Temple–Kato bounds from the top down for a hindered plane rotor

(a) A plane rotor has H = −d²/dθ² + V with V = (1/5) cos θ − (1/2) cos 2θ, on 2π-periodic functions and in units of its rotational constant. E₀ < E₁ < … are its levels among states odd in θ. Starting from a crude lower bound on E₂, enclose E₁ and then E₀.
(b) As in (a), with V = (1/5) cos θ − cos 2θ.
(c) As in (a), with V = (1/5) cos θ − 2 cos 2θ.

Bounds are rounded outwards (lower ones down, upper ones up), and energy variances are rounded up. Gaps and percentages come from the rounded numbers as printed.

(a) Writing ψ = f(θ) sin θ turns H into −∇² + V on f, where ∇²f = f″ + 2f′ cot θ, with weight sin²θ, and V gains the constant 1. With c = cos θ ∈ [−1, 1] and the constant 1 included, V = −c² + c/5 + 3/2.

Without V, level n is n(n + 2). Since
  V − 3/10 = −c² + c/5 + 6/5 = (c + 1)(6/5 − c) ≥ 0
min–max gives E₂ ≥ 8 + 3/10.

Write η for a state's mean energy and σ² for its variance. For χ = c, (H − 4)χ = −c³ + c²/5 + c/2. Averaging over the normalized measure, ⟨cⁿ⁺²⟩/⟨cⁿ⟩ = (n + 1)/(n + 4) and odd moments vanish, so ⟨c²⟩ = 1/4, ⟨c⁴⟩ = 1/8 and ⟨c⁶⟩ = 5/64. Then
  ‖χ‖² = ⟨c²⟩ = 1/4
  (χ, (H − 4)χ) = ⟨−c⁴ + c³/5 + c²/2⟩ = −1/8 + 1/8 = 0
  ‖(H − 4)χ‖² = ⟨c⁶ − 2c⁵/5 − 24c⁴/25 + c³/5 + c²/4⟩ = 5/64 − 3/25 + 1/16 = 33/1600
so η₁ = 4 and σ₁² = (33/1600)/(1/4) = 33/400. As (H − E₁)(H − 83/10) ≥ 0, E₁ ≥ 4 − (33/400)/(83/10 − 4) = 6847/1720 > 3.980813.

Now E₁ ≥ 31/8 serves in Temple's inequality for the lowest level. For f = 1 − c/15 + 2c²/15, (H − 1)f = −2c⁴/15 + 7c³/75 + 3c²/25 − c/30 + 7/30. With ⟨c⁸⟩ = 7/128 as well,
  ‖f‖² = ⟨4c⁴/225 − 4c³/225 + 61c²/225 − 2c/15 + 1⟩ = 1/450 + 61/900 + 1 = 107/100
  (f, (H − 1)f) = ⟨−4c⁶/225 + 8c⁵/375 − 139c⁴/1125 + 91c³/1125 + 23c²/150 − 11c/225 + 7/30⟩ = −1/720 − 139/9000 + 23/600 + 7/30 = 1529/6000
  ‖(H − 1)f‖² = ⟨4c⁸/225 − 28c⁷/1125 − 131c⁶/5625 + 176c⁵/5625 − 304c⁴/5625 + 8c³/225 + 257c²/4500 − 7c/450 + 49/900⟩ = 7/7200 − 131/72000 − 38/5625 + 257/18000 + 49/900 = 22003/360000
so η = 1 + (1529/6000)/(107/100) = 7949/6420 and σ² = (22003/360000)/(107/100) − (1529/6420)² < 0.0004. Thus E₀ ≥ 7949/6420 − 0.0004/(31/8 − 7949/6420) > 1.238010.

Since E₀ ≤ 7949/6420, also (H − 7949/6420)(H − E₁) ≥ 0, and χ gives Kato's E₁ ≤ 4 + (33/400)/(4 − 7949/6420) < 4.029872.

So 1.238010 ≤ E₀ ≤ 1.238162, a gap of 0.0078% of the height above the bottom of the well (1.94). Numerically (uncertified) E₀ ≈ 1.2380747. On the same scale the lower bound misses it by 0.0033%, and the upper by 0.0045%. The interval 3.980813 ≤ E₁ ≤ 4.029872, around the numerical 3.9967104, is 1.8% of the numerical spacing.

(b) With c = cos θ ∈ [−1, 1] and the constant 1 included, V = −2c² + c/5 + 2.

Without V, level n is n(n + 2). Since
  V + 1/5 = −2c² + c/5 + 11/5 = (c + 1)(11/5 − 2c) ≥ 0
min–max gives E₂ ≥ 8 − 1/5 = 39/5.

For χ = c, (H − 4)χ = −2c³ + c²/5 + c. Averaging over the normalized measure, ⟨cⁿ⁺²⟩/⟨cⁿ⟩ = (n + 1)/(n + 4) and odd moments vanish, so ⟨c²⟩ = 1/4, ⟨c⁴⟩ = 1/8 and ⟨c⁶⟩ = 5/64. Then
  ‖χ‖² = ⟨c²⟩ = 1/4
  (χ, (H − 4)χ) = ⟨−2c⁴ + c³/5 + c²⟩ = −1/4 + 1/4 = 0
  ‖(H − 4)χ‖² = ⟨4c⁶ − 4c⁵/5 − 99c⁴/25 + 2c³/5 + c²⟩ = 5/16 − 99/200 + 1/4 = 27/400
so η₁ = 4 and σ₁² = (27/400)/(1/4) = 27/100. As (H − E₁)(H − 39/5) ≥ 0, E₁ ≥ 4 − (27/100)/(39/5 − 4) = 1493/380 > 3.928.

Now E₁ ≥ 23/6 serves in Temple's inequality for the lowest level. For f = 1, (H − 2)f = c/5 − 2c². With the same moments,
  (f, (H − 2)f) = ⟨−2c² + c/5⟩ = −1/2
  ‖(H − 2)f‖² = ⟨4c⁴ − 4c³/5 + c²/25⟩ = 1/2 + 1/100 = 51/100
so η = 2 − 1/2 = 3/2 and σ² = 51/100 − (1/2)² = 13/50. Thus E₀ ≥ 3/2 − (13/50)/(23/6 − 3/2) = 243/175 > 1.388.

Since E₀ ≤ 3/2, also (H − 3/2)(H − E₁) ≥ 0, and χ gives Kato's E₁ ≤ 4 + (27/100)/(4 − 3/2) = 1027/250 = 4.108.

So 1.388 ≤ E₀ ≤ 1.500, a gap of 4.2% of the height above the bottom of the well (2.66). Numerically (uncertified) E₀ ≈ 1.4622. On the same scale the lower bound misses it by 2.8%, and the upper by 1.4%. The interval 3.928 ≤ E₁ ≤ 4.108, around the numerical 3.9818, is 7.1% of the numerical spacing.

(c) With c = cos θ ∈ [−1, 1] and the constant 1 included, V = −4c² + c/5 + 3.

Without V, level n is n(n + 2). Since
  V + 6/5 = −4c² + c/5 + 21/5 = (c + 1)(21/5 − 4c) ≥ 0
min–max gives E₂ ≥ 8 − 6/5 = 34/5.

For χ = c, (H − 4)χ = −4c³ + c²/5 + 2c. Averaging over the normalized measure, ⟨cⁿ⁺²⟩/⟨cⁿ⟩ = (n + 1)/(n + 4) and odd moments vanish, so ⟨c²⟩ = 1/4, ⟨c⁴⟩ = 1/8 and ⟨c⁶⟩ = 5/64. Then
  ‖χ‖² = ⟨c²⟩ = 1/4
  (χ, (H − 4)χ) = ⟨−4c⁴ + c³/5 + 2c²⟩ = −1/2 + 1/2 = 0
  ‖(H − 4)χ‖² = ⟨16c⁶ − 8c⁵/5 − 399c⁴/25 + 4c³/5 + 4c²⟩ = 5/4 − 399/200 + 1 = 51/200
so η₁ = 4 and σ₁² = (51/200)/(1/4) = 51/50. As (H − E₁)(H − 34/5) ≥ 0, E₁ ≥ 4 − (51/50)/(34/5 − 4) = 509/140 > 3.6357.

Now E₁ ≥ 18/5 serves in Temple's inequality for the lowest level. For f = 1 + 2c²/3, (H − 2)f = −8c⁴/3 + 2c³/15 + 2c² + c/5 − 1/3. With ⟨c⁸⟩ = 7/128 as well,
  ‖f‖² = ⟨4c⁴/9 + 4c²/3 + 1⟩ = 1/18 + 1/3 + 1 = 25/18
  (f, (H − 2)f) = ⟨−16c⁶/9 + 4c⁵/45 − 4c⁴/3 + 4c³/15 + 16c²/9 + c/5 − 1/3⟩ = −5/36 − 1/6 + 4/9 − 1/3 = −7/36
  ‖(H − 2)f‖² = ⟨64c⁸/9 − 32c⁷/45 − 2396c⁶/225 − 8c⁵/15 + 1312c⁴/225 + 32c³/45 − 97c²/75 − 2c/15 + 1/9⟩ = 7/18 − 599/720 + 164/225 − 97/300 + 1/9 = 53/720
so η = 2 + (−7/36)/(25/18) = 93/50 and σ² = (53/720)/(25/18) − (7/50)² = 167/5000. Thus E₀ ≥ 93/50 − (167/5000)/(18/5 − 93/50) = 3203/1740 > 1.8408.

Since E₀ ≤ 93/50, also (H − 93/50)(H − E₁) ≥ 0, and χ gives Kato's E₁ ≤ 4 + (51/50)/(4 − 93/50) = 479/107 < 4.4767.

So 1.8408 ≤ E₀ ≤ 1.8600, a gap of 0.47% of the height above the bottom of the well (4.05). Numerically (uncertified) E₀ ≈ 1.85283. On the same scale the lower bound misses it by 0.30%, and the upper by 0.18%. The interval 3.6357 ≤ E₁ ≤ 4.4767, around the numerical 3.92162, is 41% of the numerical spacing.